Lowest level of a quantum-well structure with 200 meV barriers

In this cross-section the outer rectangles reach to infinity. The inner columns are 3, 5 and 5 nm wide, and the inner rows, from the top, 4, 3 and 8 nm high.

  1    2   [3]   4    5
  6    7   [8]  [9]  10
 11  [12] [13] [14]  15
[16] [17] [18] [19] [20]
 21  [22]  23   24   25

Brackets mark the well material, with V = 0 and effective mass m = 0.2. Elsewhere V = 200 meV and m = 0.22. Bound the lowest level E of −∇·c∇ + V in the plane, where c = (38.1/m) meV·nm², and its binding energy below the continuum of the quantum wells. Then bound the probabilities of some well-occupied rectangles.

Bounds, including those on the binding energy and probabilities, are rounded outwards (lower ones down, upper ones up). Gaps, binding energies and the probabilities' ranges come from the printed bounds.

In meV and nm, c = 190.5 in the well and 173.2 outside. Motion along any one column or row costs at least that line's one-dimensional lowest level ε.

line | well widths | ε ≥
column 1, 6, 11, 16, 21 | 8 nm | 18.5
column 2, 7, 12, 17, 22 | unbounded | 0
column 3, 8, 13, 18, 23 | unbounded | 0
column 4, 9, 14, 19, 24 | 15 nm | 6.4
column 5, 10, 15, 20, 25 | 8 nm | 18.5
row 1, 2, 3, 4, 5 | 5 nm | 37.2
row 6, 7, 8, 9, 10 | 10 nm | 12.9
row 11, 12, 13, 14, 15 | 13 nm | 8.2
row 16, 17, 18, 19, 20 | unbounded | 0
row 21, 22, 23, 24, 25 | 3 nm | 70.4

The outermost lines put the continuum's edge between 18.5274 and 18.5275. With ε as the potential along the other axis, and the smaller c throughout, the adiabatic bound is E ≥ 6.1 by columns and 8.2 by rows. Hard walls around a 13×11 nm rectangle give E ≤ 190.5×290π²/20449 ≤ 26.7, too high to show binding.

Hersch's method gives each shared border its own number p, and adds p∫ψ² over that border to the energy on one side and −p∫ψ² on the other, which changes nothing in total. Each rectangle then separates into intervals with these Robin coefficients at their ends (c∂ψ/∂n + pψ = 0), and E is at least the lowest rectangle's level. The table gives each interval's two coefficients and its ground state, with rounded constants and coordinates measured within the rectangle, and adds up the exact levels, each rounded down.

rectangle | x ends: ground state | y ends: ground state | level ≥
1 | (open, −174): exp(1.00x) | (−44, open): exp(−0.254y) | 200 − 174.9 − 11.2 = 13.9
2 | (174, −180): cosh(1.04x + 2.0) | (−14, open): exp(−0.0808y) | 200 − 187.2 − 1.2 = 11.6
3 | (180, 94): sin(0.408x + 0.41) | (−60, open): exp(−0.315y) | 31.7 − 18.9 = 12.8
4 | (−94, 66): cosh(0.544(5−x) + 0.87) | (−154, open): exp(−0.889y) | 200 − 51.2 − 137.0 = 11.8
5 | (−66, open): exp(−0.381x) | (−168, open): exp(−0.970y) | 200 − 25.2 − 163.0 = 11.8
6 | (open, −132): exp(0.762x) | (−122, 44): cosh(0.707(4−y) + 0.38) | 200 − 100.7 − 86.6 = 12.7
7 | (132, −132): exp(0.762x) | (−122, 14): cosh(0.708(4−y) + 0.11) | 200 − 100.7 − 86.9 = 12.4
8 | (132, 14): sin(0.286x + 0.39) | (−34, 60): sinh(0.137(4−y) + 0.47) | 15.5 − 3.6 = 11.9
9 | (−14, 188): sin(0.204(5−x) + 0.20) | (−28, 154): sin(0.156(4−y) + 0.19) | 7.9 + 4.6 = 12.5
10 | (−188, open): exp(−1.09x) | (−2, 168): sin(0.307(4−y) + 0.31) | 200 − 204.1 + 16.2 = 12.1
11 | (open, −116): exp(0.670x) | (−138, 122): cosh(0.798(3−y) + 1.4) | 200 − 77.7 − 110.2 = 12.1
12 | (116, −38): sin(0.103x + 0.17) | (−26, 122): sin(0.230(3−y) + 0.35) | 2.0 + 10.0 = 12.0
13 | (38, 6): cos(0.193x − 0.80) | (−12, 34): cos(0.156y + 0.38) | 7.0 + 4.6 = 11.6
14 | (−6, 130): sin(0.223(5−x) + 0.32) | (−14, 28): cos(0.113y + 0.58) | 9.4 + 2.4 = 11.8
15 | (−130, open): exp(−0.751x) | (−122, 2): cosh(0.723(3−y) + 0.016) | 200 − 97.6 − 90.5 = 11.9
16 | (open, −32): exp(0.168x) | (156, 138): sin(0.300y + 0.35) | −5.4 + 17.1 = 11.7
17 | (32, −14): cos(0.132x − 0.90) | (78, 26): sin(0.209y + 0.47) | 3.3 + 8.3 = 11.6
18 | (14, 6): cos(0.140x − 0.48) | (162, 12): sin(0.204y + 0.24) | 3.7 + 7.9 = 11.6
19 | (−6, 32): cos(0.134x + 0.23) | (184, 14): sin(0.211y + 0.22) | 3.3 + 8.5 = 11.8
20 | (−32, open): exp(−0.168x) | (178, 122): sin(0.299y + 0.31) | −5.4 + 17.0 = 11.6
21 | (open, −88): exp(0.508x) | (open, −156): exp(0.901y) | 200 − 44.8 − 140.6 = 14.6
22 | (88, 72): cos(0.479x − 0.77) | (open, −78): exp(0.409y) | 43.6 − 32.0 = 11.6
23 | (−72, −28): cosh(0.439(5−x) − 0.39) | (open, −162): exp(0.935y) | 200 − 33.4 − 151.6 = 15.0
24 | (28, 22): cos(0.226x − 0.62) | (open, −184): exp(1.06y) | 200 + 8.8 − 195.5 = 13.3
25 | (−22, open): exp(−0.127x) | (open, −178): exp(1.03y) | 200 − 2.8 − 183.0 = 14.2

Hence E ≥ 11.6, set by rectangles 2, 13, 17, 18, 20 and 22. Subdividing tightens this. Each row below uses the optimal p on its grid for the lower bound, and Rayleigh–Ritz with piecewise biquadratic functions for the upper one. Those end in exponential tails.

parts per inner side | per open side | numbers p | lower | upper | gap/binding | time
1 | 1 | 40 | 11.83 | 13.14 | 21% | 7 ms
2 | 2 | 180 | 12.14 | 12.39 | 4.0% | 20 ms
4 | 4 | 760 | 12.272 | 12.337 | 1.0% | 0.1 s
8 | 8 | 3120 | 12.314 | 12.332 | 0.29% | 0.8 s
16 | 17 | 13284 | 12.3268 | 12.3312 | 0.071% | 7.8 s

It binds by 6.1962 to 6.2007 meV (the table divides by the first), where the adiabatic bound allows 10.4 and the certificate 7.0.

Add a potential ±v where the ground state has probability P. As a trial state it gives E(±v) ≤ E ± vP, so with E ≤ 12.3312, Hersch's lower bounds on E(+v) and E(−v) confine P.

place | v | E(+v) ≥ | E(−v) ≥ | proved range of P | best trial state
18 | 1 | 12.5969 | 12.0233 | 26.5% to 30.8% | 28.7%
19 | 1 | 12.5152 | 12.1038 | 18.4% to 22.8% | 20.6%
13 | 2 | 12.5240 | 12.0935 | 9.6% to 11.9% | 10.8%
17 | 2 | 12.5069 | 12.1028 | 8.7% to 11.5% | 10.1%
the barrier | 5 | 12.3638 | 12.2642 | 0.6% to 1.4% | 1.0%